Jaynes–Cummings–Hubbard model on the zincblende lattice at filling 1/2

Each site of the infinite zincblende lattice (the diamond net, with A and B sites alternating) holds any number of photons a, and one two-level atom with lowering operator σ, so that n = a†a + σ†σ counts excitations. An A site (1/2 of all) has 4 neighbours, and a B site has 4 neighbours.
H = −Σ_⟨ij⟩ K_ij + Σ u_i, with K_ij = a_i†a_j + h.c. and u = −12σ†σ − 12(a†σ + σ†a), to which B sites add (2/3)n.
Bound e, the lowest energy per site at mean density ⟨n⟩ = 1/2.

Bounds and percentage ranges are rounded outwards (lower ends down, upper ends up), and the tail's coefficients down. Gaps and other percentages come from the printed numbers.

Anderson's bound writes H as a sum of overlapping cluster Hamiltonians h, each at least its lowest level. A chemical potential handles the density: replacing u by v = u + 19n shifts e by 9.5. Each h conserves N = Σ n, so small N can be diagonalized (levels at or near the minimum are rounded down, to certified floors). For the tail of large N, h is bounded by a sum of one-site floors, since ±K_ij ≤ n_i + n_j, and a tangent to the lower polariton, −6 − √(36 + 144n), gives u ≥ −1681/116 − (144/29)n before the shift on B.
A bond, from A to B, has h = −K₁₂ + ¼v₁ + ¼v₂. For N = 0…2 the lowest levels are 0, −0.341, −0.231. For whole n the floor is (291/116)n − 3.6229 ≥ 2.5n − 3.6229 on A and (931/348)n − 3.6229 ≥ 2.5n − 3.6229 on B, so h ≥ 2.5N − 7.2458, which is at least 0.2542 from N = 3 on. So e ≥ −9.5 + 2 × (−0.341) ≥ −10.182.

For the star of bonds around a B site, let h be u + 19.58n at the centre, plus the mean of u + 19.58n − 4K over its 4 neighbours. For N = 0…5 the lowest levels are 0, −0.296, −0.4209, −0.42, −0.279, 0.445, and none is below 3.440 from there to N = 10. For whole n the floor is 11.281n − 14.492 ≥ 2.6n − 14.492 on the centre and 2.6536n − 3.6229 ≥ 2.6n − 3.6229 on each of 4 tips, so h ≥ 2.6N − 28.9836, which is at least −0.3836 from N = 11 on. The stars add up to H with u replaced by u + 19.58n, so e ≥ −9.79 + 1/2 × (−0.4209) ≥ −10.001.

Trial states bound e from above. The best Gutzwiller product of one-site states that was found has probabilities P(0), P(1), … ≈ 0.387, 0.608, 0.005, <0.001, … with |⟨a⟩| = 0.33 and |⟨σ⟩| = 0.43 on A, and 0.622, 0.375, 0.003, <0.001, … with |⟨a⟩| = 0.32 and |⟨σ⟩| = 0.41 on B. From its unrounded amplitudes, on-site energy −9.492 and hopping −0.422 give e ≤ −9.914. Products of clusters of 2 sites, holding 1/4 of the bonds, give −9.921. Those of 4 sites, holding 3/8 of the bonds, give −9.924.

In the table, a cluster's bonds first have equal weights within a class, each with its share of its ends. Then each u, n and bond gets its own weight. The chemical potential is optimized for every entry. Sectors up to the listed N are certified one by one, on symmetric states, which hold the lowest level by Perron–Frobenius. A double star is a bond and every bond that touches it. An asterisk means that the tail's floor is reached, so a higher N could do better. Gaps from the reweighted bounds to −9.924 are relative to T = 0.430, the size of the hopping energy in the cluster product.
clusters | sites | N ≤ | states in the largest sector | e ≥ (equal) | e ≥ (reweighted) | gap | seconds
bonds | 2 | 18 | 72 | −10.182 | −10.182 | 60% | 0.1
pairs of adjacent bonds | 3, 3 | 5 | 56 | −10.071 | −10.046 | 28% | 0.4
stars | 5, 5 | 11 | 1376 | −10.009 | −10.000 | 18% | 2
hexagons | 6 | 9 | 6168 | −10.022 | −10.022 | 23% | 0.5
double stars | 8 | 14 | 331452 | −11.247* | −9.989* | 15% | 160

For the double stars, leaving the weights of n, of u or of the bonds unoptimized gives −10.056, −10.069 or −9.993. With all weights free, also making equivalent sites agree on every P(n) up to n = 4 gives −9.986. Thus −9.986 ≤ e ≤ −9.924, and the Gutzwiller bound is too high by 2.3% to 17% of T.

With the hopping scaled by s, using reweighted stars:
s | e ≥ | Gutzwiller e ≤
1/4 | −9.725 | −9.708
1/2 | −9.783 | −9.741
3/4 | −9.883 | −9.817
5/4 | −10.133 | −10.028
3/2 | −10.282 | −10.160
2 | −10.628 | −10.479
As e is concave in s, the true hopping energy at s = 1 is at least (−10.628 + 9.924)/1 = −0.704 and at most (−9.924 + 9.783)/0.5 = −0.282.